Saturation field of competing exchange on a bond-depleted triangular lattice, J = (−2, 1, 0.6)

Spins 1/2 sit on an infinite triangular lattice with 4/9 of its bonds removed. Its 2D cell has three sites (A1, A2, B), and A2(1,0) is A2 shifted by (1,0) cells. Each cell's five bonds form three symmetry classes:
class 1, J₁ = −2: A1–A2(1,0), A1–A2(0,1) (making chains)
class 2, J₂ = 1: A1–B, A2–B (making three-site paths)
class 3, J₃ = 0.6: A1–A2 (making dimers)
H = Σ J Sᵢ·Sⱼ − h Σ Sᶻᵢ counts each bond once, with ħ = 1. Bound h*, the least h at which the fully polarized state is a ground state.

Bounds are rounded outwards (lower ones down, upper ones up), and a tiny safety margin can shift even round values. Gaps come from the printed bounds.

Let p₁, p₂, p₃ average the singlet projector Π = 1/4 − S·S by class, and n average ν = 1/2 − Sᶻ. A cell's energy exceeds the polarized state's by 4p₁ − 2p₂ − 0.6 p₃ + 3hn. Since 0 ≤ Πᵢⱼ ≤ νᵢ + νⱼ, and the antiferromagnetic couplings sum to 1.6 at A1 and 2 at B, h* ≤ 2.

Give a magnon, or one flipped spin, the amplitudes u = −1, −1, 2 on A1, A2, B in every cell. A bond's Π is then (Δu)²/2, and by class Σ(Δu)² is 0, 2 × 3² = 18 and 0. So h* ≥ 18/(2 × 6) = 3/2 = 1.5.

A search for compact bound states of two, three or four magnons found none that beats one magnon.

Spread the coefficients of 4p₁ − 2p₂ − 0.6 p₃ + 3hn over a cluster to make an operator W, perhaps with added terms whose weights cancel over equivalent places. If W ≥ 0, then summing its symmetry copies shows that no state lies below the polarized one, so h* ≤ h. Here is one of 12 clusters tried with tuned weights, the best trade-off of bound and simplicity in its size range:
I, B with its two neighbours and two further sites: B, A1, A2, A1(0,−1), A2(1,0)
The table has the best h at which a search by Newton's method certified each, to 0.001, with the number of free weights in brackets.
cluster | sites | equal weights | tuned weights | added pair terms | added three-site terms | gap relative to 1.500 | seconds
I | 5 | 1.646 | 1.501 (1) | none free | none free | 0.067% | 0.4

At h = 1.51, number the sites of I from 1 to 5 and share out these weights evenly:
Π, class 1, total 4: 4 over 2–5, 3–4
Π, class 2, total −2: −2 over 1–2, 1–3
Π, class 3, total −0.6: −0.6 over 2–3
ν, A sites, total 3.02: 3.02 over 2, 3; 0 over 4, 5
ν, B sites, total 1.51: 1.51 over 1
With 1 to 5 flipped spins, W's lowest levels are 0.0075, 0.37, 0.84, 1.7, 4.5. Interval Cholesky factorization proves W ≥ 0.0074 outside the polarized state, where it vanishes, so h* ≤ 1.51. The table's 1.501 comes from a separate certificate at that h, with the weights tuned to seven decimals.

The best upper bound is the table's entry for I with tuned weights, whose certificate isn't printed. So 1.500 ≤ h* ≤ 1.501. The two sides are only 0.001 apart.